Zero-point energy of ²⁸Si¹²C⁻ from local energies

The ²Σ⁺ state of ²⁸Si¹²C⁻, not rotating and with electron spin ignored, is modelled in cm⁻¹ on the whole line by

H = −6.504 d²/dx² + V, V = 39570y² + 1800y³ + 800y⁴, y = 1 − e⁻ˣ < 1.

Here x = 1.8(r − 1.691) for a bond length r in Å, and the reduced mass 8.3979 u gives the kinetic coefficient K = 6.504. V was fitted to CCSD(T)/def2-TZVPPD energies from 1.45 to 2.02 Å (rms error 3 cm⁻¹ about its unrounded minimum) and made to keep a single well outside that range; the rounded numbers define H.

Enclose the lowest eigenvalue E₀, and test the spectroscopic formulas for ²⁸Si¹²C⁻ against it. All claims are about this model, not about experiment.

Bounds, including any figure marked "at least", are rounded outwards (lower ones down, upper ones up). Slacks and percentages come from the printed numbers.

Expanding, V = 39570(x² − 0.9545x³ + 0.5353x⁴ + …). Perturbation theory then gives levels Y₀₀ + ωₑ(v + ½) − ωₑxₑ(v + ½)², with ωₑ = 2√(6.504·39570) = 1014.619692, ωₑxₑ = 5.888203 and Dunham's constant Y₀₀ = 0.009383.

A Morse curve D(y − η)² has levels (2v + 1)√(KD)(1 − η) − K(v + ½)². With D = 38579 and η = −0.00032, V minus that curve is about −0.00395 − 24.69y + 991y² + 1800y³ + 800y⁴, which is at least −0.16 (lowest at y = 0.012). So

E₀ ≥ √(6.504·38579)·1.00032 − 6.504/4 − 0.16 ≥ 499.2.

For A = d/dx + W(y), H = K A†A + U with U = V − KW² + K(1 − y)dW/dy, so E₀ ≥ min U. A linear W repeats the Morse comparison. A term wy² in W would cancel the 1800y³ at w ≈ 1.77, and keeps U bounded below for |w| < √(800/6.504) = 11.1. Take

W = −0.47726 + 77.998y + 1.773y²,
U ≈ 505.8175 − 0.008774y − 10.36y² + 1.118y³ + 779.6y⁴.

U has minima 505.7832 at y = −0.082 and 505.7830 at y = 0.081, so E₀ ≥ 505.782. That removes 99% of the Morse bound's slack. It is still 0.065 under the best upper bound below, 505.846867. In an uncertified grid solution the discarded K⟨A†A⟩ accounts for 2.2×10⁻⁵ cm⁻¹, and the rest is the mean of U above the bound.

From above, take φ = exp(−77.53x − 78e⁻ˣ). Integrating by parts, 156⟨yⁿ⁺¹⟩ = (0.94 − n)⟨yⁿ⟩ + n⟨yⁿ⁻¹⟩, so ⟨y⟩ = 0.006026, ⟨y²⟩ = 0.0064079389, ⟨y³⟩ = 3.371×10⁻⁵ and ⟨y⁴⟩ = 0.0001228. The kinetic energy is 6.504·77.53/2, and

E₀ ≤ ⟨H⟩ ≈ 252.12756 + 253.56214 + 0.06068 + 0.09823, at most 505.8487.

The local energy Hφ/φ ≈ 505.88 − 30.44y − 0.336y² + 1800y³ + 800y⁴ has variance σ² = 5.0147. Also V ≥ 38600(y + 0.0008)² − 1, which puts E₁ above 1488. Temple's inequality, E₀ ≥ ⟨H⟩ − σ²/(E₁ − ⟨H⟩), then lowers ⟨H⟩ by 5.0147/(1488 − 505.8487) ≈ 0.00511, to E₀ ≥ 505.8435.

Now multiply φ by a polynomial F(y). Any positive ψ gives Barta's bound E₀ ≥ min Hψ/ψ, which is the factorization with W = −ψ′/ψ; a linear program chooses F for it. Temple's bound uses the F of lowest energy (Ritz's). Each slack is the distance below 505.846867, relative to the anharmonic shift |E₀ − ωₑ/2| = 1.46.

degree ≤ | Barta | slack | Temple | slack | Ritz (upper) | time
0 | −1606.3 | 145000% | 505.8435 | 0.23% | 505.8487 | 200 ms
2 | 501.5 | 298% | 505.8435 | 0.23% | 505.8486 | 400 ms
4 | 505.63 | 15% | 505.846860 | 0.00048% | 505.846869 | 400 ms
6 | 505.8380 | 0.61% | 505.846866 | 6.8×10⁻⁵% | 505.846867 | 700 ms
8 | 505.84662 | 0.017% | 505.846866 | 6.8×10⁻⁵% | 505.846867 | 1.2 s

Barta's certificate for degree ≤ 6 is F = 1 + 0.007403y + 0.00304y² − 0.5871y³ − 0.64y⁴ − 0.41y⁵ + 0.63y⁶. Its local energy dips to 505.83849 at y = −0.162, 505.83805 at y = −0.017 and 505.83806 at y = 0.117, while φ has an rms width of 0.080 in y. Sturm's theorem shows that neither F nor (H − 505.838)(Fφ)/φ has a root with y ≤ 1.

Barta's bound passes Temple's for φ alone at degree 8. For ²⁸Si¹²C⁻ the best enclosure is 505.846866 ≤ E₀ ≤ 505.846867 cm⁻¹. Hence ωₑ/2 = 507.31 is too high by at least 1.4, ωₑ/2 − ωₑxₑ/4 = 505.83780 is too low by at least 0.0090 and ωₑ/2 − ωₑxₑ/4 + Y₀₀ = 505.847178 is too high by at least 0.00031.

Gaps and ratios use the printed bounds unless stated. Intermediate decimals and uncertified values are each rounded from full precision, but the tested formulas use the printed constants. The final lower bound is the table's at degree 6, and the worked certificates are lower rungs.